An infinite sheet of corner-sharing squares of SrCl₂, with a cell of 10.5 bohr and model ions

The sheet has two perpendicular axes of 10.5 bohr, and each cell holds Sr at (0, 0, 0) and Cl at (1/2, 0, 0), (0, 1/2, 0), given as two fractions of those axes and a height z in bohr. The atoms are clamped model ions, with Z = 2, r_c = 1.95 for Sr, and Z = 7, r_c = 0.74 for Cl. They repel as point charges, and attract an electron by −Z[erf(2r/r_c + 2) + erf(2r/r_c − 2)]/2r. Electrons, N = 16 per cell, move in all of three-dimensional space with kinetic energy p²/2 and repulsion 1/r (atomic units). Bound the ground-state energy per cell, e, in the limit of large periodic supercells. Then do the same for a second geometry (trigonal-prismatic (1H) layer), with N = 16. That sheet has two axes of 7.9 bohr at 120°, and each cell holds Sr at (0, 0, 0) and Cl at (1/3, 2/3, 3.35), (1/3, 2/3, −3.35), given as two fractions of those axes and a height z in bohr.

Bounds are rounded outwards (lower ones down, upper ones up). Gaps, percentages and bounds on energy differences come from the printed numbers.

From below. Replace the repulsion by erf(r/s)/r with s = 1.8, which is smaller and has a positive Fourier transform. Its energy then lies above its tangent at any reference charge (Onsager). Neutralize each ion by Gaussian clouds ∝ exp(−r²/w²), with the charges Sr 2 (w = 3.7); Cl 7 (w = 1.4). The electrons become independent, and a cloud of charge q adds q erf(r/√(w² + s²))/r to its ion's potential, which makes it short-ranged:

r | 0.5 | 1 | 2 | 3 | 5
Sr | 0.48 | 0.37 | −0.021 | −0.16 | −0.034
Cl | 0.90 | −2.6 | −0.75 | −0.15 | −0.0027

The constants per cell are −N/(s√π) = −5.015 for the electrons' self-energy, −21.071 for the clouds', and 0.943 from the leftover repulsions Σqq′ erfc(d/√(w² + w′² + s²))/d between sites at distance d. They come from these pairs, at unrounded d:

pair | d | number per cell | energy
Sr–Cl | 5.250 | 4 | 0.934
Cl–Cl | 7.425 | 4 | 0.002
Sr–Sr | 10.50 | 2 | 0.006
Sr–Cl | 11.74 | 8 | 0.001
others | – | – | 8×10⁻⁵

Neumann walls can only lower the levels, so cut space at a centred slab of thickness 10. Outside it the potential exceeds −0.040, so nothing there lies below the Fermi level, −0.413. Each screened ion's potential is negative from the walls on, so adding its mirror images lowers the potential inside and makes it periodic. Those bands are certified with 4372 cosine and plane waves, where a Schur complement for the others costs 0.020, and on 36 k-points, where concavity in k costs 0.040. With both allowances they sum to at least −9.511, and the occupied ones, with all but the farthest waves' part of that complement, are:

band | parity | near k = 0 | sampled range | electrons | energy
1 | even in z | −1.066 | −1.066 to −1.065 | 2 | −2.131
2 | even in z | −1.064 | −1.065 to −1.064 | 2 | −2.130
3 | even in z | −0.458 | −0.466 to −0.458 | 2 | −0.921
4 | even in z | −0.456 | −0.456 to −0.445 | 2 | −0.903
5 | even in z | −0.422 | −0.433 to −0.422 | 2 | −0.854
6 | odd in z | −0.426 | −0.426 to −0.423 | 2 | −0.849
7 | odd in z | −0.421 | −0.423 to −0.421 | 2 | −0.844
8 | even in z | −0.420 | −0.421 to −0.413 | 2 | −0.836
The energies total −9.468. Concavity, the farthest waves and rounding take off another 0.043.

From above. Take Bloch orbitals that vanish on the walls (4047 waves, periodic parts frozen around each of 9 k-points). Confining the electric field to the slab can only raise its energy (Thomson), which bounds the electrostatics by an Ewald sum over mirror images, whose cores only repel. The freezing damps exchange at separation r by no more than a factor 1 − (r/17)², and what lies beyond is negative and dropped.

trial state | kinetic | ions and Hartree ≤ | exchange ≤ | e ≤ | time
unpolarized | 9.916 | −33.059 | −5.393 | −28.53 | 7 s

The lower bound depends on the clouds as follows, each with its own s. The sums list the three constants in the order above, and gaps are relative to the trial state's exchange energy.

clouds | s | constants + bands | e ≥ | gap to −28.53, over 5.393 | time
points (w = 0) | 2.1 | −4.299 − 27.403 + 0.004 − 5.830 | −37.53 | 167% | 7 s
Sr 2 (w = 3.7); Cl 7 (w = 1.4) | 1.8 | −5.015 − 21.071 + 0.943 − 9.511 | −34.66 | 114% | 7 s

At fixed clouds, s trades two losses, measured here in the best trial state: the dropped repulsion erfc(r/s)/r, mirror images included, and the energy of the density's fluctuations about its mean.

s | dropped repulsion | fluctuations | constants + bands | e ≥
0.81 | 0.845 | 6.42 | −11.144 − 26.273 + 0.708 − 1.523 | −38.24
1.3 | 2.12 | 2.88 | −6.944 − 23.762 + 0.801 − 4.004 | −33.91
1.8 | 3.80 | 1.55 | −5.015 − 21.071 + 0.943 − 9.511 | −34.66
2.2 | 5.24 | 1.03 | −4.103 − 19.079 + 1.096 − 14.112 | −36.20
2.7 | 7.04 | 0.665 | −3.343 − 16.897 + 1.351 − 19.440 | −38.33

The walls can also be moved in. The spreads are the electrons' uncertified rms z.

slab | potential outside ≥ | e ≥ (Neumann) | spread | e ≤ (Dirichlet) | spread
6 | −0.50 | −35.47 | some at the floor | −27.96 | 1.05
8 | −0.14 | −34.70 | 1.07 | −28.44 | 1.17
10 | −0.040 | −34.66 | 1.05 | −28.53 | 1.23

So −33.91 ≤ e ≤ −28.53, a gap of 0.336 per electron. Per cell it is 100% of the trial exchange energy and 19% of the upper bound's size. Narrowing the slab to 6 costs 0.81 below and 0.57 above, and there the proved floor outside, which is not sharp, limits the Fermi level. The scan improves on the first choice, s = 1.8. At s = 1.3 the two losses make up 39.4% and 53.5% of the gap, and the band sum's allowances, 0.053 there, 1.0%, which leaves 6.1% for the rest.

The second sheet. With s = 1.4 and the clouds Sr 2 (w = 4.2); Cl 7 (w = 1.5), the pair terms include 1.289 from 6 Sr–Cl at 5.659, 0.001 from 1 Cl–Cl at 6.700, 0.102 from 3 Sr–Sr at 7.900 and 0.028 from 6 Sr–Cl at 9.718. In a slab of 16, the floor outside is −0.0055 and the bands fill to −0.246:

band | parity | near k = 0 | sampled range | electrons | energy
1 | even in z | −0.850 | −0.850 to −0.848 | 2 | −1.697
2 | odd in z | −0.846 | −0.846 to −0.844 | 2 | −1.689
3 | even in z | −0.300 | −0.300 to −0.289 | 2 | −0.589
4 | even in z | −0.257 | −0.290 to −0.257 | 2 | −0.565
5 | odd in z | −0.252 | −0.283 to −0.252 | 2 | −0.546
6 | even in z | −0.257 | −0.278 to −0.257 | 2 | −0.532
7 | odd in z | −0.250 | −0.268 to −0.250 | 2 | −0.516
8 | odd in z | −0.250 | −0.251 to −0.246 | 2 | −0.495
The energies total −6.629. Concavity, the farthest waves and rounding take off another 0.036.

trial state | kinetic | ions and Hartree ≤ | exchange ≤ | e ≤ | time
unpolarized | 9.804 | −33.045 | −5.356 | −28.59 | 112 s

clouds | s | constants + bands | e ≥ | gap to −28.59, over 5.356 | time
points (w = 0) | 2.1 | −4.299 − 27.403 + 0.002 − 5.832 | −37.54 | 167% | 38 s
Sr 2 (w = 4.2); Cl 7 (w = 1.5) | 1.4 | −6.448 − 22.124 + 1.424 − 6.665 | −33.82 | 98% | 37 s
Sr 1 (w = 4.2) + 1 (w = 4.1); Cl 7 (w = 1.5) | 1.4 | −6.448 − 22.128 + 1.373 − 6.609 | −33.82 | 98% | 40 s

s | dropped repulsion | fluctuations | constants + bands | e ≥
0.63 | 0.504 | 9.41 | −14.329 − 25.363 + 1.237 − 1.527 | −39.99
0.98 | 1.21 | 4.74 | −9.211 − 24.036 + 1.304 − 2.946 | −34.89
1.4 | 2.40 | 2.53 | −6.448 − 22.124 + 1.424 − 6.665 | −33.82
1.8 | 3.76 | 1.56 | −5.015 − 20.237 + 1.584 − 11.021 | −34.69
2.1 | 4.84 | 1.14 | −4.299 − 18.881 + 1.737 − 14.373 | −35.82

slab | potential outside ≥ | e ≥ (Neumann) | spread | e ≤ (Dirichlet) | spread
12 | −0.21 | −34.13 | 3.52 | −28.22 | 3.32
14 | −0.033 | −33.85 | 3.45 | −28.54 | 3.41
16 | −0.0055 | −33.82 | 3.43 | −28.59 | 3.44

So −33.82 ≤ e ≤ −28.59, a gap of 0.327 per electron. Per formula unit, the second energy minus the first lies between −5.29 and 5.32, though the upper bounds alone differ by −0.06.